Two-dimensional OH⁸⁺ at a bond length of 0.2: bounding the mean square distance from the axis from both sides by a moment bootstrap

An electron moves in the xz plane around two fixed nuclei on the z axis: A, of charge 8, at z = −0.1, and B, of charge 1, at z = 0.1. Its distances are a from A and b from B. E is the ground-state energy. In atomic units, without the constant Coulomb energy between A and B,
  H = −∇²/2 + V, with V = −8/a − 1/b.
Take it as known from a trial state that E ≤ −133.277. The trial state's other means are not bounds, however. The task is to bound the mean square distance from the axis in the exact state, without a basis set.

Use the elliptic coordinates λ = 5(a + b) and μ = 5(a − b), and let p = λ² − μ², so that λ ≥ 1, −1 ≤ μ ≤ 1 and V = 70μ/p − 90λ/p. The lowest state is unique and has no nodes, so it is a function of λ and μ. With Δ = ∇²,
  |∇λ|² = 100(λ² − 1)/p, |∇μ|² = 100(1 − μ²)/p, ∇λ·∇μ = 0, Δλ = 100λ/p, Δμ = −100μ/p.
The quantity to bound is the mean of O = −1/100 + λ²/100 + μ²/100 − λ²μ²/100. In the trial state, which comes from a large variational calculation, this mean is about 0.0029 (computed).

Let ψ be the lowest state, ⟨X⟩ the mean of X with weight |ψ|², and g = ∇ ln ψ. For any function f, ⟨f(H − E)⟩ = 0, which after integrating by parts reads
  ⟨f|g|²/2 + f(V − E) − Δf/4⟩ = 0.
For any vector field Y, integrating by parts gives
  ⟨Y·g + div Y/2⟩ = 0,
where div(h∇v) = ∇h·∇v + hΔv. Here Y and ∇f must stay bounded near the charges, have no jumps, and grow at most like a power, so that no boundary term is left. The bootstrap keeps a few of these identities, forgets that they come from a wave function, and allows any probability distribution of the configuration and of g that satisfies them. The bound is the most extreme mean of any allowed distribution. An identity that this distribution already satisfies can't improve it alone. One that it violates may not either, if other distributions tie with it. To prove a bound, add the identities with multipliers, so that f and Y become sums. Completing the square in g gives
  ⟨f(V − E) − Δf/4 + div Y/2 − |Y|²/(2f)⟩ ≤ 0, provided that f ≥ 0.
As f ≥ 0, this stays true with E raised to −133.277. Call the function in these brackets U. Then if O + U ≥ C everywhere, ⟨O⟩ ≥ C, and if O − U ≤ C everywhere, ⟨O⟩ ≤ C. “Proved” means that this was verified rigorously for all configurations by Bernstein subdivision. Proved bounds are rounded outwards. Limits are for ε → 0⁺, and a vanishing probability can still add to a mean that is large there. The distributions are rounded, so they meet even the kept identities only to within about 3% of their terms.

Each round scans a list of 26 simple identities (27 for the upper bound) for single additions, taking each f with its matching Y. It also looks for groups, by adding all the identities up to some degree and, if they gain, dropping the least useful in turn. It sets aside additions that gain too little, are numerically doubtful, or would bring more than 6 new identities or 14 in all. Of the rest it keeps the one with the largest estimate of ln(old gap/new gap)/(n + 1), even if another has a better bound. Here n is the number of identities added, and the gap is to the trial state's mean of O. Any other additions shown are picked afterwards, and only if their bounds are worse and don't nearly tie. The tests on the distributions also come afterwards, and play no part in the choice.

First the lower bound. Start with (1) and (2):
  (1) f = 1: ⟨|g|²⟩/2 + 70⟨μ/p⟩ − 90⟨λ/p⟩ − E = 0.
  (2) Y = ∇λ: ⟨∇λ·g⟩ + 50⟨λ/p⟩ = 0.
These alone give nothing beyond the range of O itself (computed).

Round 1. Some of the candidate identities:
  (3) Y = ∇μ: ⟨∇μ·g⟩ − 50⟨μ/p⟩ = 0.
  (4) Y = μ∇λ: ⟨μ∇λ·g⟩ + 50⟨λμ/p⟩ = 0.
  (5) Y = μ∇μ: ⟨μ∇μ·g⟩ + 50⟨1/p⟩ − 100⟨μ²/p⟩ = 0.
  (6) Y = μ²∇λ: ⟨μ²∇λ·g⟩ + 50⟨λμ²/p⟩ = 0.
  (7) Y = μ²∇μ: ⟨μ²∇μ·g⟩ + 100⟨μ/p⟩ − 150⟨μ³/p⟩ = 0.
  (8) f = λ: ⟨λ|g|²⟩/2 − 25⟨λ/p⟩ − 90⟨λ²/p⟩ + 70⟨λμ/p⟩ − E⟨λ⟩ = 0.
  (9) Y = λ∇λ: ⟨λ∇λ·g⟩ + 100⟨λ²/p⟩ − 50⟨1/p⟩ = 0.
Adding identities to those kept so far would give (computed):
  (3), (4), (5), (6) and (7): ⟨O⟩ ≥ 0.00111
  (5): no gain (meaning under about 1% of what is left to gain)
  (3): no gain
  (8) and (9): no gain
Keep (3), (4), (5), (6) and (7). Leaving one of them out would give, for example (computed):
  (3), (4), (5) and (6) alone: ⟨O⟩ ≥ 0.00058
  (3), (4), (5) and (7) alone: no gain
With f = 0.0001786 and Y = (0.000369 − 0.00009μ²)∇λ + (0.00028 − 0.000043μ − 0.00003μ²)∇μ, ⟨O⟩ ≥ 0.00107 is proved.
The allowed distribution with the smallest ⟨O⟩ is about this one (computed), which no wave function has:
  probability 0.53 at λ = 1.21, μ = −0.91 (0.030 from A), with g = −1.65∇λ − 1.65∇μ
  probability 0.36 at λ = 1.116, μ = −0.47 (0.065 from A), with g = −1.95∇λ − 1.64∇μ
  probability 0.098 at λ = 1.1, μ = −1 (on the axis, 0.010 from A), with g = −1.56∇λ − 1.64∇μ
  probability 0.012 at λ = 1.2, μ = 1 (on the axis, 0.020 from B), with g = −1.56∇λ − 1.16∇μ

Round 2. Some of the candidate identities, tested on this distribution with E = −133.277:
  (10) Y = λμ∇μ: ⟨λμ∇μ·g⟩ + 50⟨λ/p⟩ − 100⟨λμ²/p⟩ = 0.
    Here the left side is 50 + 97 − 147 ≈ 0.
  (11) f = λ²: ⟨λ²|g|²⟩/2 + 50⟨1/p⟩ − 100⟨λ²/p⟩ − 90⟨λ³/p⟩ + 70⟨λ²μ/p⟩ − E⟨λ²⟩ = 0.
    Here the left side is 188 + 84 − 226 − 237 − 129 + 181 ≈ −139.
  (12) Y = λ²∇λ: ⟨λ²∇λ·g⟩ + 150⟨λ³/p⟩ − 100⟨λ/p⟩ = 0.
    Here the left side is −136 + 395 − 195 ≈ 64.
  (8) as above.
    Here the left side is 162 − 49 − 204 − 111 + 155 ≈ −47.
  (13) Y = λ∇μ: ⟨λ∇μ·g⟩ − 50⟨λμ/p⟩ = 0.
    Here the left side is −78.7 + 79.1 ≈ 0.4.
  (14) Y = λ²∇μ: ⟨λ²∇μ·g⟩ − 50⟨λ²μ/p⟩ = 0.
    Here the left side is −90.5 + 92.1 ≈ 1.6.
  (9) as above.
    Here the left side is −115 + 226 − 84 ≈ 27.
Adding identities to those kept so far would give (computed):
  (10): no gain
  (11) and (12): no gain
  (8), (10), (11), (13) and (14): ⟨O⟩ ≥ 0.00194
  (8) and (9): no gain
Keep (8), (10), (11), (13) and (14). Leaving one of them out would give, for example (computed):
  (8), (10), (13) and (14) alone: ⟨O⟩ ≥ 0.00120
  (8), (10), (11) and (13) alone: ⟨O⟩ ≥ 0.00127
With f = 0.000339 − 0.00005λ + 0.000009λ² and Y = (0.0005417 − 0.000053μ − 0.000144μ²)∇λ + (0.00072 − 0.0006λ − 0.000294μ + 0.0003λ² + 0.00017λμ − 0.000056μ²)∇μ, ⟨O⟩ ≥ 0.0019 is proved.
The allowed distribution with the smallest ⟨O⟩ is about this one (computed), which no wave function has:
  probability 0.421 at λ = 1.342, μ = −0.67 (0.067 from A), with g = −1.78∇λ − 1.65∇μ
  probability 0.25 at λ = 1, μ = −0.62 (between A and B, 0.038 from A), with g = −1.74∇λ − 1.6∇μ
  probability 0.17 at λ = 1.9, μ = −1 (on the axis, 0.090 from A), with g = −1.63∇λ − 2.09∇μ
  probability 0.14 at λ = 1.08, μ = −1 (on the axis, 0.0080 from A), with g = −1.53∇λ − 1.61∇μ
  probability 0.019 at λ = 3, μ = 0.96 (0.20 from B), with g = −1.3∇λ − 6.58∇μ
  probability 0.083ε at λ = 1 + ε, μ = 1 (at B), with g = −1.16∇λ − 0.805∇μ

Round 3. Some of the candidate identities, tested on this distribution with E = −133.277:
  (15) f = λμ: ⟨λμ|g|²⟩/2 + 70⟨λμ²/p⟩ − 90⟨λ²μ/p⟩ − E⟨λμ⟩ = 0.
    Here the left side is −131 + 100 + 160 − 127 ≈ 2.
  (16) Y = λμ∇λ: ⟨λμ∇λ·g⟩ + 100⟨λ²μ/p⟩ − 50⟨μ/p⟩ = 0.
    Here the left side is 109 − 178 + 66 ≈ −3.
  (9) as above.
    Here the left side is −143 + 225 − 83 ≈ −1.
  (17) f = μ: ⟨μ|g|²⟩/2 + 25⟨μ/p⟩ − 90⟨λμ/p⟩ + 70⟨μ²/p⟩ − E⟨μ⟩ = 0.
    Here the left side is −99 − 33 + 136 + 87 − 97 ≈ −6.
  (18) Y = μ³∇μ: ⟨μ³∇μ·g⟩ + 150⟨μ²/p⟩ − 200⟨μ⁴/p⟩ = 0.
    Here the left side is 18 + 187 − 215 ≈ −10.
Adding identities to those kept so far would give (computed):
  (15) and (16): ⟨O⟩ ≥ 0.00199
  (9): no gain
  (16): ⟨O⟩ ≥ 0.00198
  (17): ⟨O⟩ ≥ 0.00197
  (18): ⟨O⟩ ≥ 0.00224
Keep (18). With f = 0.0008954 − 0.000053λ + 0.000008λ² and Y = (0.0013967 − 0.000071μ − 0.000124μ²)∇λ + (0.0016 − 0.0007λ − 0.00037μ + 0.00037λ² + 0.00018λμ − 0.00015μ² − 0.00005μ³)∇μ, ⟨O⟩ ≥ 0.00221 is proved.
One more round was tried, but did not end in a better proved bound.

Now the upper bound. Start with (1) and (2).
No bound is found with these alone, so the search first adds (19) and (20):
  (19) f = λ³: ⟨λ³|g|²⟩/2 + 150⟨λ/p⟩ − 225⟨λ³/p⟩ − 90⟨λ⁴/p⟩ + 70⟨λ³μ/p⟩ − E⟨λ³⟩ = 0.
  (20) Y = λ³∇λ: ⟨λ³∇λ·g⟩ + 200⟨λ⁴/p⟩ − 150⟨λ²/p⟩ = 0.
With f = 0.000024λ³ − 0.000013 and Y = (0.00006 + 0.00002λ³)∇λ, ⟨O⟩ ≤ 0.024 is proved.
The allowed distribution with the largest ⟨O⟩ is about this one (computed), which no wave function has:
  probability 0.62 at λ = 1.04, μ = −1 (on the axis, 0.0040 from A), with g = −5.89∇λ
  probability 0.38 at λ = 2.66, μ = −0.04 (0.26 from A), with g = −0.995∇λ

Round 1. Some of the candidate identities, tested on this distribution with E = −133.277:
  (3) as above.
    Here the left side is 0 + 380 ≈ 380.
  (5) as above.
    Here the left side is 0 + 383 − 760 ≈ −377.
  (17) as above.
    Here the left side is −1080 − 190 + 710 + 530 − 80 ≈ −110.
  (4) as above.
    Here the left side is 366 − 395 ≈ −29.
Adding identities to those kept so far would give (computed):
  (3): ⟨O⟩ ≤ 0.0150
  (5): ⟨O⟩ ≤ 0.0095
  (4) and (17): ⟨O⟩ ≤ 0.0220
Keep (5). With f = 0.000041λ³ − 0.000002 and Y = (0.000043 + 0.00006λ³)∇λ − 0.0001μ∇μ, ⟨O⟩ ≤ 0.0097 is proved.
The allowed distribution with the largest ⟨O⟩ is about this one (computed), which no wave function has:
  probability 0.35 at λ = 1.95, μ = −0.1 (0.19 from A), with g = −1.62∇λ − 0.033∇μ
  probability 0.34 at λ = 1.18, μ = −1 (on the axis, 0.018 from A), with g = −2.17∇λ − 1.53∇μ
  probability 0.31 at λ = 1, μ = −0.85 (between A and B, 0.015 from A), with g = −2.64∇λ − 2.18∇μ

Round 2. Some of the candidate identities, tested on this distribution with E = −133.277:
  (13) as above.
    Here the left side is −68.2 + 99.5 ≈ 31.3.
  (3) as above.
    Here the left side is −67.9 + 91.3 ≈ 23.4.
  (4) as above.
    Here the left side is 78.0 − 99.5 ≈ −21.5.
Adding identities to those kept so far would give (computed):
  (13): ⟨O⟩ ≤ 0.0076
  (3): ⟨O⟩ ≤ 0.0075
  (4): ⟨O⟩ ≤ 0.0088
Keep (3). With f = 0.000236 + 0.000037λ³ and Y = (0.000432 + 0.00005λ³)∇λ + (0.0004 − 0.000083μ)∇μ, ⟨O⟩ ≤ 0.0077 is proved.
The allowed distribution with the largest ⟨O⟩ is about this one (computed), which no wave function has:
  probability 0.38 at λ = 1.078, μ = −0.81 (0.027 from A), with g = −1.75∇λ − 1.65∇μ
  probability 0.33 at λ = 1.24, μ = −1 (on the axis, 0.024 from A), with g = −1.72∇λ − 1.58∇μ
  probability 0.18 at λ = 2.24, μ = −0.1 (0.21 from A), with g = −1.52∇λ − 0.626∇μ
  probability 0.11 at λ = 1, μ = −0.76 (between A and B, 0.024 from A), with g = −1.77∇λ − 1.7∇μ
  probability 0.27ε at λ = 1 + ε, μ = 1 (at B), with g = −1.77∇λ − 1.16∇μ

Round 3. Some of the candidate identities, tested on this distribution with E = −133.277:
  (17) as above.
    Here the left side is −106 − 32 + 134 + 97 − 99 ≈ −6.
  (8) as above.
    Here the left side is 173 − 51 − 215 − 104 + 178 ≈ −19.
  (7) as above.
    Here the left side is −39 − 129 + 149 ≈ −19.
  (15) as above.
    Here the left side is −123 + 110 + 156 − 115 ≈ 28.
  (13) as above.
    Here the left side is −69.6 + 74.4 ≈ 4.8.
  (16) as above.
    Here the left side is 94 − 173 + 64 ≈ −15.
  (9) as above.
    Here the left side is −143 + 239 − 90 ≈ 6.
  (4) as above.
    Here the left side is 76.2 − 74.4 ≈ 1.8.
Adding identities to those kept so far would give (computed):
  (7), (8), (15) and (17): ⟨O⟩ ≤ 0.0044
  (13): ⟨O⟩ ≤ 0.0074
  (16): ⟨O⟩ ≤ 0.0073
  (8) and (9): ⟨O⟩ ≤ 0.0065
  (4): no gain
Keep (7), (8), (15) and (17). Leaving one of them out would give, for example (computed):
  (7), (8) and (17) alone: ⟨O⟩ ≤ 0.0062
  (8), (15) and (17) alone: ⟨O⟩ ≤ 0.0057
With f = 0.0002998 + 0.00009λ − 0.00016μ + 0.00014λμ + 0.0000312λ³ and Y = (0.00067 + 0.00005λ³)∇λ + (0.0006 − 0.000163μ − 0.00006μ²)∇μ, ⟨O⟩ ≤ 0.00443 is proved.
The allowed distribution with the largest ⟨O⟩ is about this one (computed), which no wave function has:
  probability 0.514 at λ = 1.46, μ = −0.7 (0.076 from A), with g = −1.66∇λ − 1.38∇μ
  probability 0.28 at λ = 1, μ = −0.57 (between A and B, 0.043 from A), with g = −1.67∇λ − 1.56∇μ
  probability 0.19 at λ = 1.39, μ = −1 (on the axis, 0.039 from A), with g = −1.7∇λ − 1.48∇μ
  probability 0.011 at λ = 4, μ = −0.4 (0.36 from A), with g = −1.55∇λ − 0.26∇μ
  probability 0.005 at λ = 1.05, μ = 1 (on the axis, 0.0050 from B), with g = −1.74∇λ − 0.903∇μ
  probability 1.4ε at λ = 1, μ = ε − 1 (at A), with g = −1.63∇λ − 1.59∇μ

Round 4. Some of the candidate identities, tested on this distribution with E = −133.277:
  (9) as above.
    Here the left side is −138 + 224 − 84 ≈ 2.
  (4) as above.
    Here the left side is 73.2 − 74.5 ≈ −1.3.
  (13) as above.
    Here the left side is −75.9 + 74.5 ≈ −1.4.
  (21) f = μ³: ⟨μ³|g|²⟩/2 − 150⟨μ/p⟩ + 225⟨μ³/p⟩ − 90⟨λμ³/p⟩ + 70⟨μ⁴/p⟩ − E⟨μ³⟩ = 0.
    Here the left side is −55 + 197 − 234 + 105 + 75 − 55 ≈ 33.
  (22) Y = μ³∇λ: ⟨μ³∇λ·g⟩ + 50⟨λμ³/p⟩ = 0.
    Here the left side is 51.7 − 58.3 ≈ −6.6.
Adding identities to those kept so far would give (computed):
  (9): no gain
  (4): no gain
  (13): no gain
  (21) and (22): ⟨O⟩ ≤ 0.00380
Keep (21) and (22). Leaving one of them out would give, for example (computed):
  (22) alone: ⟨O⟩ ≤ 0.00431
  (21) alone: ⟨O⟩ ≤ 0.00382
With f = 0.000783 + 0.00012λ − 0.00023μ + 0.00017λμ + 0.0000219λ³ + 0.00004μ³ and Y = (0.001511 + 0.0000325λ³ + 0.00002μ³)∇λ + (0.00138 − 0.00026μ − 0.0001μ²)∇μ, ⟨O⟩ ≤ 0.00384 is proved.

Together, 0.00221 ≤ ⟨O⟩ ≤ 0.00384.